³⁵S in the s1/2–d3/2 shell model with a contact force, spin 1/2

³⁵S is modelled as two protons and five neutrons outside an inert ²⁸Si core, in the finite basis of the orbits 1s1/2 and 0d3/2 at ε = 0 and 1.3 MeV. They interact only through the contact force −C b³ δ(r₁ − r₂), for oscillator orbitals of length b, with C = 100 MeV for pairs of isospin 0 and 60 MeV for isospin 1. Bound E, the lowest of the 6 levels with spin I = 1/2.

After allowing for any numerical error, bounds are rounded outwards (lower ones down, upper ones up). Gaps come from the printed numbers.

Diagonal elements of the interaction V, in MeV:
s1/2–s1/2, J = 0, 1: −2.44, −4.07
s1/2–d3/2, J = 1, 2: −1.98, −1.19 (T = 0) and 0, −0.48 (T = 1)
d3/2–d3/2, J = 0…3: −2.00, −2.00, −0.40, −2.00
Between J = 0 pairs in s1/2, d3/2, V ≈ [−2.44, −0.84; −0.84, −2.00].

Average over all determinants of protons (s1/2)², neutrons (s1/2)² (d3/2)³. Pair counts times means of the unrounded V, isospin 0 then 1, are 3·(−4.068) + 3·(−2.441) for s1/2–s1/2, 3·(−1.488) + 9·(−0.298) for s1/2–d3/2 and 3·(−0.667) for d3/2–d3/2. With Σε = 3.9, this centroid, taken without regard to spin, is −24.77.

H is the sum over 21 pairs of V + (ε₁ + ε₂)/6, whose lowest eigenvalues, with their (J, T), are at least −4.248 (1, 0), −2.953 (0, 1), −2.664 (1, 0) and −1.567 (3, 0). So E ≥ 21·(−4.248) ≥ −89.21. By Sasaki's bound one pair state holds at most (7 − 1)/2 = 3 pairs, so filling the multiplets gives E ≥ 9·(−4.248) + 9·(−2.953) + 3·(−2.664) ≥ −72.81.

Minimizing ⟨H⟩ over two-body density matrices that obey necessary conditions gives a lower bound. Coupled to good angular momentum, the matrix has 15 entries, with ⟨I²⟩ = 3/4 and ⟨T²⟩ ≥ 15/4. D, Q and G require ⟨O†O⟩ ≥ 0 for O = aa, a†a† and a†a, and T1 and T2 require ⟨O†O + OO†⟩ ≥ 0 for a†a†a† and a†a†a, in blocks labelled by the rank and isospin of O. Where a row's optimum clearly violates a block not yet imposed, one is named. The last row gives up isospin averaging, to fix exactly Z = 2 valence protons.
conditions | blocks, largest size | E ≥ | gap | violated eigenvalue | time
D | 6, 3 | −56.67 | 892% | G(1, 0): −5.4 | 30 ms
DQ | 12, 3 | −29.72 | 264% | G(1, 0): −0.62 | 20 ms
DG | 14, 4 | −27.03 | 201% | Q(1, 0): −0.087 | 50 ms
DQG | 20, 4 | −26.57 | 190% | T1(1/2, 1/2): −0.087 | 40 ms
+T1 | 27, 5 | −25.99 | 177% | T2(3/2, 1/2): −0.0091 | 60 ms
+T2 | 36, 17 | −25.93 | 175% | – | 0.1 s
+sharp Z | 40, 33 | −21.03 | 61% | – | 0.3 s
From above, diagonalization (21 states, 40 ms) gives −18.41. So −21.03 ≤ E ≤ −18.41 MeV, with the lower bound from the +sharp Z row, whose own certificate isn't printed. Gaps to that upper bound are shares of 4.29 MeV, the depth of V's lowest eigenvalue.

In the trial state, the DQG certificate's squares make up its gap of 8.16 MeV (G 44%, Q 35%, D 21%). Of its 8 G blocks, these matter most. Listed, from unrounded values, are the lowest eigenvalue at the DQ optimum, the MeV lost if the block is dropped, its squares' value in the trial state, and the main transitions in its leading square.
block | eigenvalue | loss | value | transitions
(1, 0) | −0.62 | 0.60 | 0.55 | 53% d3/2→s1/2, 31% s1/2→s1/2, 13% d3/2→d3/2
(2, 0) | −0.42 | 0.085 | 1.60 | 88% d3/2→s1/2, 10% s1/2→d3/2
(1, 1) | −0.19 | 0.0052 | 1.33 | 99% s1/2→s1/2

The orbits' occupations (uncertified), and the number of pairs in the fullest J = 0 isotriplet:
optimum | s1/2 | d3/2 | pairs
DQ | 3.00 | 4.00 | 5.17
DQG | 3.74 | 3.26 | 2.93
+T1 | 3.91 | 3.09 | 2.96
+T2 | 3.94 | 3.06 | 2.96
diagonalization | 2.92 | 4.08 | 1.47

The lowest level of each of these spins, with the same H, has these two lower bounds and upper bound:
I | DQG | +T2, proton number fixed exactly | E ≤
1/2 | −26.57 | −21.03 | −18.41
3/2 | −25.79 | −24.97 | −24.95
5/2 | −24.30 | −21.92 | −18.60
7/2 | −21.51 | −17.63 | −17.62
Above the I = 3/2 level, I = 5/2 lies at 3.03 to 6.37, I = 1/2 lies at 3.92 to 6.56 and I = 7/2 lies at 7.32 to 7.35 MeV.